Envelope bounds from Coulomb and oscillator tangents

(a) A particle in three dimensions has H = −∇² + V with V = 8r + 2√r + ln(r² + 1) (ħ²/2m = 1). E(n, ℓ) is the level with n radial nodes and angular momentum ℓ. Enclose E(0, 0), E(1, 5) and E(2, 1).
(b) As in (a), with V = 8r + 2√r + ln(r² + 2).
(c) As in (a), with V = 8r + 2√r + ln(r² + 4).

Bounds are rounded outwards (lower ones down, upper ones up). Percentage gaps come from the rounded numbers as printed.

(a) Here V′ = 8 + 1/√r + 2r/(r² + 1), and
  (r²V′)′ = 3√r/2 + 2r²(r² + 3)/(r² + 1)² + 16r ≥ 0
  (V′/r)′ = −3/(2r^(5/2)) − 4r/(r² + 1)² − 8/r² ≤ 0
So V is convex in −1/r and concave in r². It lies above each tangent A − Z/r, with levels A − Z²/(2n + 2ℓ + 2)², and below each tangent B + ω²r², with levels B + ω(4n + 2ℓ + 3).

E(0, 0). The best Coulomb contact solves r³V′ = 2, near r = 0.581. At r = 9/16, Z = r²V′ = 69525/21568 and A = V + rV′ = 15813/1348 + ln(337/256), so E ≥ 15813/1348 + ln(337/256) − (69525/43136)² > 9.4. For the oscillator r³V′ = 9/2 near 0.764. At r = 25/36, ω² = V′/(2r) = 1752588/240125 and B = V − rV′/2 = 256045/69156 + ln(1921/1296), so E ≤ 256045/69156 + ln(1921/1296) + 3√(1752588/240125) < 12.3.

E(1, 5). The best Coulomb contact solves r³V′ = 98, near r = 2.18. At r = 9/4, Z = r²V′ = 36963/776 and A = V + rV′ = 8181/194 + ln(97/16), so E ≥ 8181/194 + ln(97/16) − (36963/10864)² > 32.3. For the oscillator r³V′ = 289/2 near 2.49. At r = 64/25, ω² = V′/(2r) = 8783725/4834304 and B = V − rV′/2 = 1389436/118025 + ln(4721/625), so E ≤ 1389436/118025 + ln(4721/625) + 17√(8783725/4834304) < 36.8.

E(2, 1). The best Coulomb contact solves r³V′ = 32, near r = 1.49. At r = 25/16, Z = r²V′ = 1336375/56384 and A = V + rV′ = 106315/3524 + ln(881/256), so E ≥ 106315/3524 + ln(881/256) − (1336375/451072)² > 22.6. For the oscillator r³V′ = 169/2 near 2.07. At r = 9/4, ω² = V′/(2r) = 5476/2619 and B = V − rV′/2 = 4041/388 + ln(97/16), so E ≤ 4041/388 + ln(97/16) + 13√(5476/2619) < 31.1.

The bounds, and their gap as a share of the state's kinetic energy, are
level | lower | upper | numerical (uncertified) | kinetic energy (uncertified) | gap
E(0, 0) | 9.4 | 12.3 | 11.50 | 3.63 | 80%
E(1, 5) | 32.3 | 36.8 | 35.56 | 11.3 | 40%
E(2, 1) | 22.6 | 31.1 | 29.13 | 9.23 | 92%

(b) Here V′ = 8 + 1/√r + 2r/(r² + 2), and
  (r²V′)′ = 3√r/2 + 2r²(r² + 6)/(r² + 2)² + 16r ≥ 0
  (V′/r)′ = −3/(2r^(5/2)) − 4r/(r² + 2)² − 8/r² ≤ 0
So V is convex in −1/r and concave in r².

E(0, 0). The best Coulomb contact solves r³V′ = 2, near r = 0.589. At r = 9/16, Z = r²V′ = 117909/37952 and A = V + rV′ = 27333/2372 + ln(593/256), so E ≥ 27333/2372 + ln(593/256) − (117909/75904)² > 9.9. For the oscillator r³V′ = 9/2 near 0.773. At r = 25/36, ω² = V′/(2r) = 2825676/402125 and B = V − rV′/2 = 443965/115812 + ln(3217/1296), so E ≤ 443965/115812 + ln(3217/1296) + 3√(2825676/402125) < 12.7.

E(1, 5). The best Coulomb contact solves r³V′ = 98, near r = 2.19. At r = 9/4, Z = r²V′ = 42579/904 and A = V + rV′ = 9477/226 + ln(113/16), so E ≥ 9477/226 + ln(113/16) − (42579/12656)² > 32.5. For the oscillator r³V′ = 289/2 near 2.50. At r = 64/25, ω² = V′/(2r) = 4930925/2737152 and B = V − rV′/2 = 793468/66825 + ln(5346/625), so E ≤ 793468/66825 + ln(5346/625) + 17√(4930925/2737152) < 36.9.

E(2, 1). The best Coulomb contact solves r³V′ = 32, near r = 1.50. At r = 25/16, Z = r²V′ = 1688375/72768 and A = V + rV′ = 135755/4548 + ln(1137/256), so E ≥ 135755/4548 + ln(1137/256) − (1688375/582144)² > 22.9. For the oscillator r³V′ = 169/2 near 2.08. At r = 9/4, ω² = V′/(2r) = 6308/3051 and B = V − rV′/2 = 4761/452 + ln(113/16), so E ≤ 4761/452 + ln(113/16) + 13√(6308/3051) < 31.2.

The bounds, and their gap as a share of the state's kinetic energy, are
level | lower | upper | numerical (uncertified) | kinetic energy (uncertified) | gap
E(0, 0) | 9.9 | 12.7 | 12.01 | 3.55 | 79%
E(1, 5) | 32.5 | 36.9 | 35.73 | 11.2 | 39%
E(2, 1) | 22.9 | 31.2 | 29.37 | 9.15 | 91%

(c) Here V′ = 8 + 1/√r + 2r/(r² + 4), and
  (r²V′)′ = 3√r/2 + 2r²(r² + 12)/(r² + 4)² + 16r ≥ 0
  (V′/r)′ = −3/(2r^(5/2)) − 4r/(r² + 4)² − 8/r² ≤ 0
So V is convex in −1/r and concave in r².

E(0, 0). The best Coulomb contact solves r³V′ = 2, near r = 0.593. At r = 9/16, Z = r²V′ = 214677/70720 and A = V + rV′ = 50373/4420 + ln(1105/256), so E ≥ 50373/4420 + ln(1105/256) − (214677/141440)² > 10.5. For the oscillator r³V′ = 9/2 near 0.780. At r = 25/36, ω² = V′/(2r) = 4971852/726125 and B = V − rV′/2 = 819805/209124 + ln(5809/1296), so E ≤ 819805/209124 + ln(5809/1296) + 3√(4971852/726125) < 13.3.

E(1, 5). The best Coulomb contact solves r³V′ = 98, near r = 2.20. At r = 9/4, Z = r²V′ = 53811/1160 and A = V + rV′ = 12069/290 + ln(145/16), so E ≥ 12069/290 + ln(145/16) − (53811/16240)² > 32.8. For the oscillator r³V′ = 289/2 near 2.51. At r = 64/25, ω² = V′/(2r) = 3004525/1688576 and B = V − rV′/2 = 495484/41225 + ln(6596/625), so E ≤ 495484/41225 + ln(6596/625) + 17√(3004525/1688576) < 37.1.

E(2, 1). The best Coulomb contact solves r³V′ = 32, near r = 1.51. At r = 25/16, Z = r²V′ = 2392375/105536 and A = V + rV′ = 194635/6596 + ln(1649/256), so E ≥ 194635/6596 + ln(1649/256) − (2392375/844288)² > 23.3. For the oscillator r³V′ = 169/2 near 2.09. At r = 9/4, ω² = V′/(2r) = 7972/3915 and B = V − rV′/2 = 6201/580 + ln(145/16), so E ≤ 6201/580 + ln(145/16) + 13√(7972/3915) < 31.5.

The bounds, and their gap as a share of the state's kinetic energy, are
level | lower | upper | numerical (uncertified) | kinetic energy (uncertified) | gap
E(0, 0) | 10.5 | 13.3 | 12.58 | 3.49 | 80%
E(1, 5) | 32.8 | 37.1 | 35.98 | 11.1 | 39%
E(2, 1) | 23.3 | 31.5 | 29.69 | 9.06 | 91%